Lehmann's bounds on two ¹A₁ levels of two electrons on three charges 2/3 (isosceles triangle with apex angle 90°, R = 4 bohr)

Two electrons move in the continuum around fixed point charges: X(1) and X(3) are each a distance R from X(2), at an angle of 90°, where R = 4. In atomic units Ĥ = h₁ + h₂ + 1/r₁₂, with h = −∇²/2 − (2/3)/r_X(1) − (2/3)/r_X(2) − (2/3)/r_X(3). Energies omit the Coulomb energy among the centres, 2·(4/9)/4 + (4/9)/5.657 ≈ 0.301. The point group is C2v, with X(1) at (0, 2.83, −0.94), X(2) at (0, 0, 1.89) and X(3) at (0, −2.83, −0.94). In the sector ¹A₁ (totally symmetric), the levels are E₀ ≤ E₁ ≤ …, with each multiplet counted once. Enclose the lowest few together.

Energy bounds are rounded outwards (lower ones and ρ down, upper ones up), and certified gaps are rounded up. The height above E₀ and its percentage come from the printed bounds.

The states of h below −0.095 are counted by the eigenvalues above 1 of its Birman–Schwinger kernel. Expanding that in 1518 Sturmians, with a bound on the rest, shows that eigenvalue number 30 is at most 0.977, so there are only 29: 12×a₁ + 7×b₂ + 7×b₁ + 3×a₂. Gaussian orbitals |i⟩ approximate those, and 5×a₁ + 3×b₂ + a₂ + b₁ more allow for correlation. Bounds on their residuals prove h ≥ Σ eᵢ|i⟩⟨i| − 0.095(1 − P), where P projects on all 39. These are the main ones used below, with their radius about the centre of charge, their mean inverse distance from each kind of centre (which shows where they sit) and their e:

orbital | √⟨r²⟩ | ⟨1/r_X(1)⟩ | ⟨1/r_X(2)⟩ | e
1a₁ | 2.80 | 0.34 | 0.53 | −0.5970
1b₂ | 3.66 | 0.46 | 0.26 | −0.4749
2a₁ | 3.58 | 0.35 | 0.49 | −0.4283
3a₁ | 5.4 | 0.24 | 0.24 | −0.2674
4a₁ | 6.2 | 0.21 | 0.18 | −0.2387
5a₁ | 6.5 | 0.18 | 0.21 | −0.1990

Without repulsion a configuration has its bare energy, the sum of its e. A state with an electron outside P is only known to lie above −0.5970 − 0.095 = −0.6920, a ceiling on every bound from these orbitals. Bazley's projection restores part of the repulsion: by Cauchy–Schwarz, 1/r₁₂ is at least the operator that is (Q r₁₂ Q)⁻¹ on a set Q of configurations and 0 elsewhere, so that replacement lowers every level.

Alone in Q, a configuration is lifted by 1/⟨r₁₂⟩, which is less than its true ⟨1/r₁₂⟩, while the others stay at their bare energies. The lowest few are:

sector | configuration | bare | ⟨r₁₂⟩ | bare + 1/⟨r₁₂⟩ | ⟨1/r₁₂⟩
¹A₁ | (1a₁)² | −0.5970 − 0.5970 = −1.1940 | 3.550 | −0.91 | 0.370
¹A₁ | 1a₁ 2a₁ | −0.5970 − 0.4283 = −1.0253 | 3.549 | −0.74 | 0.402
¹A₁ | (1b₂)² | −0.4749 − 0.4749 = −0.9498 | 4.534 | −0.73 | 0.329
¹A₁ | 1a₁ 3a₁ | −0.5970 − 0.2674 = −0.8644 | 5.378 | −0.68 | 0.257
¹A₁ | (2a₁)² | −0.4283 − 0.4283 = −0.8566 | 4.605 | −0.64 | 0.305
¹A₁ | 1a₁ 4a₁ | −0.5970 − 0.2387 = −0.8357 | 6.401 | −0.68 | 0.200
¹A₁ | 1a₁ 5a₁ | −0.5970 − 0.1990 = −0.7960 | 6.591 | −0.64 | 0.196

That projection supplies a ρ ≤ Eₙ. Take the lowest n Ritz functions ψ of K correlated Gaussians, with upper bounds λ and residuals r = (Ĥ − λ)ψ. If their matrix of (Ĥ − x)(Ĥ − ρ) has k negative eigenvalues, then at least k levels lie between x and ρ, so Eₙ₋ₖ > x. That is Lehmann's bound. Even with half its kinetic energy, h is certified to stay above −0.84. So with T the electrons' kinetic energy and any s > 0, Ĥ + c ≥ (T + s)/2 for c = 1.68 + s/2. Dividing the product by Ĥ + c gives a weighted bound, in which (ρ + c)μ takes the place of ‖r‖² when x is near λ, for a certified μ ≥ 2⟨r|(T + s)⁻¹|r⟩. For comparison, "one by one" estimates the gap from applying that to single functions from the top down, each taking as its ρ the better of the result for the level above and Bazley's bound on it.

¹A₁ has 17·18/2 (a₁⊗a₁) + 10·11/2 (b₂⊗b₂) + 8·9/2 (b₁⊗b₁) + 4·5/2 (a₂⊗a₂) = 254 configurations. With Q made from the lowest orbitals:

orbitals | size of Q | E₀ ≥ | E₁ ≥ | E₂ ≥
1 | 1 | −1.0253 | −0.9498 | −0.9124
2 | 2 | −1.0253 | −0.9143 | −0.8644
3 | 4 | −0.9177 | −0.8644 | −0.8357
4 | 5 | −0.9170 | −0.8644 | −0.8357
6 | 12 | −0.9145 | −0.7960 | −0.7822
9 | 20 | −0.9143 | −0.7822 | −0.7629
13 | 34 | −0.9139 | −0.7621 | −0.7423
29 | 140 | −0.9130 | −0.7612 | −0.6987
34 | 199 | −0.9109 | −0.7598 | −0.6982
39 | 254 | −0.9104 | −0.7577 | −0.6975

Take n = 2, ρ = −0.698, s = 0.5 and c = 1.93. In brackets is each Ritz value's gap to its weighted lower bound, with both rounded outwards:

K | λ₀ | λ₁ | seconds
8 | −0.898 (0.163) | −0.743 (0.225) | 0.6
16 | −0.9042 (0.0364) | −0.7509 (0.1091) | 1.2
32 | −0.9063 (0.0062) | −0.7532 (0.0283) | 2.6
64 | −0.9066 (0.0013) | −0.7537 (0.0055) | 6.6
128 | −0.90676 (0.00016) | −0.75387 (0.00071) | 22
256 | −0.906773 (0.000018) | −0.753888 (0.000095) | 83

At K = 256, the certified gaps compare with the estimates from the matrix's diagonal alone:

level | ‖r‖²/(ρ − λ) | unweighted gap | μ(ρ + c)/(ρ − λ) | weighted gap | one by one
E₀ | 0.00291/0.208773 ≈ 0.014 | 0.015 | 2.89×10⁻⁶·1.232/0.208773 ≈ 1.7×10⁻⁵ | 0.000018 | 2.2×10⁻⁵
E₁ | 0.00335/0.055888 ≈ 0.060 | 0.060 | 4.27×10⁻⁶·1.232/0.055888 ≈ 9.4×10⁻⁵ | 0.000095 | 9.4×10⁻⁵

level | leading configurations (uncertified) | best enclosure | height above E₀
E₀ | (1a₁)² 77%, (1b₂)² 8% | [−0.906791, −0.906773] | —
E₁ | 1a₁ 2a₁ 34%, (1b₂)² 30% | [−0.753983, −0.753888] | [0.152790, 0.152903] (±0.037%)